Ising chain of seven spins with a uniform cavity mode

With Pauli matrices X, Y, Z, and no cut-off on the quanta, whose energy is the unit,
H = h + a†a + gV(a + a†), g = 0.3,
h = X₁ + X₂ + X₃ + X₄ + X₅ + X₆ + X₇ + 0.5(Z₁Z₂ + Z₂Z₃ + Z₃Z₄ + Z₄Z₅ + Z₅Z₆ + Z₆Z₇),
V = Z₁ + Z₂ + Z₃ + Z₄ + Z₅ + Z₆ + Z₇.
Enclose the lowest energy E.

Bounds are rounded outwards (lower ones down, upper ones up). Gaps come from the printed numbers.

h has the lowest level −7.37903. With |A|² = A†A, dropping |a + gV|² leaves h − 0.09V² ≥ −7.890, where
V² = 7 + 2(Z₁Z₂ + Z₁Z₃ + Z₁Z₄ + Z₁Z₅ + Z₁Z₆ + Z₁Z₇ + Z₂Z₃ + Z₂Z₄ + Z₂Z₅ + Z₂Z₆ + Z₂Z₇ + Z₃Z₄ + Z₃Z₅ + Z₃Z₆ + Z₃Z₇ + Z₄Z₅ + Z₄Z₆ + Z₄Z₇ + Z₅Z₆ + Z₅Z₇ + Z₆Z₇).
The bound ignores the commutators
C = [h, V] = −2i(Y₁ + Y₂ + Y₃ + Y₄ + Y₅ + Y₆ + Y₇),
D = [V, C] = −4(X₁ + X₂ + X₃ + X₄ + X₅ + X₆ + X₇),
C†C = 28 + 8(Y₁Y₂ + Y₁Y₃ + Y₁Y₄ + Y₁Y₅ + Y₁Y₆ + Y₁Y₇ + Y₂Y₃ + Y₂Y₄ + Y₂Y₅ + Y₂Y₆ + Y₂Y₇ + Y₃Y₄ + Y₃Y₅ + Y₃Y₆ + Y₃Y₇ + Y₄Y₅ + Y₄Y₆ + Y₄Y₇ + Y₅Y₆ + Y₅Y₇ + Y₆Y₇).

Eigenstates have ⟨[H, Va]⟩ = ⟨(C − V)a − gV²⟩ = 0. Adding cg times this and its adjoint turns the square into |a + g(1 − c)V − gcC|², and leaves h − g²[(1 + c²)V² − c(1 − c)D + c²C†C]. Its lowest level, a lower bound on E for any c, is at least −7.701 at c = 0.1, −7.648 at 0.15, −7.623 at 0.2, −7.627 at 0.25 and −7.663 at 0.3 (near the best of eleven values tried, 70 ms in all). For c = 0.2 the operator is
h − 0.0936V² + 0.0144D − 0.0036C†C = −0.756 + 0.9424(X₁ + X₂ + X₃ + X₄ + X₅ + X₆ + X₇) − 0.0288(Y₁Y₂ + Y₁Y₃ + Y₁Y₄ + Y₁Y₅ + Y₁Y₆ + Y₁Y₇ + Y₂Y₃ + Y₂Y₄ + Y₂Y₅ + Y₂Y₆ + Y₂Y₇ + Y₃Y₄ + Y₃Y₅ + Y₃Y₆ + Y₃Y₇ + Y₄Y₅ + Y₄Y₆ + Y₄Y₇ + Y₅Y₆ + Y₅Y₇ + Y₆Y₇) + 0.3128(Z₁Z₂ + Z₂Z₃ + Z₃Z₄ + Z₄Z₅ + Z₅Z₆ + Z₆Z₇) − 0.1872(Z₁Z₃ + Z₁Z₄ + Z₁Z₅ + Z₁Z₆ + Z₁Z₇ + Z₂Z₄ + Z₂Z₅ + Z₂Z₆ + Z₂Z₇ + Z₃Z₅ + Z₃Z₆ + Z₃Z₇ + Z₄Z₆ + Z₄Z₇ + Z₅Z₇).

The adiabatic bound works with the coordinate q = (a + a†)/2 instead. The zero-point energy of an oscillator of frequency κ gives a†a ≥ (1 − κ²)q² − (1 − κ)/2, and what is left can be minimized at each q. The lowest level of h + 0.6qV is concave in q, so it lies above its chords, and its slope is at most 4.2 in size. At q = 0, ±0.4, …, ±2.8 it is at least −7.38, −7.476, −7.763, −8.24, −8.9, −9.735, −10.727, −11.857. With κ = 0.6 the worst piece is −7.38 − 0.24q + 0.64q² − 0.2, at q ≈ 0.188, so E ≥ −7.603. A finer and wider grid gives −7.581 at κ = 0.6, and a coherent state at q = 0 gives E ≤ −7.379.

Ritz gives −7.490 with 1 quantum, −7.5114 with 2, −7.51815 with 4 and −7.5185256 with 8. From below, E ≥ x if every 128×128 pivot Fₙ = h + n − x − (n + 1)g²VFₙ₊₁⁻¹V is positive, where a completed square shows Fₙ ≥ n/2 for large n. With that and Ritz at 27 quanta, E is in [−7.5185263, −7.5185262] (0.7 s). Relative to the shift from h's level (≈ 0.139) the gaps are 267% (square), 75% (commutator) and 45% (adiabatic).

uncertified means | h | V² | D | C†C
lowest level at c = 0 | −7.25 | 7.15 | 27.00 | 25.94
at c = 0.2 | −7.29 | 6.61 | 26.89 | 27.86
Ritz state, with ⟨a†a⟩ ≈ 0.081 | −7.23 | 5.74 | 26.29 | 36.97

As g varies, with the lower bounds on the left:
g | square | commutator (c) | adiabatic (κ) | E | coherent state
0.075 | −7.406 | −7.392 (0.2) | −7.390 (0.98) | [−7.386, −7.385] | −7.379
0.15 | −7.489 | −7.430 (0.2) | −7.420 (0.92) | [−7.408, −7.407] | −7.379
0.225 | −7.639 | −7.500 (0.2) | −7.480 (0.8) | [−7.449, −7.448] | −7.379
0.3 | −7.890 | −7.623 (0.2) | −7.581 (0.6) | [−7.519, −7.518] | −7.379
0.45 | −9.428 | −9.107 (0.15) | −9.216 (0.05) | [−8.814, −8.813] | −8.718
0.6 | −15.664 | −15.592 (0.05) | −15.980 (0) | [−15.496, −15.495] | −15.473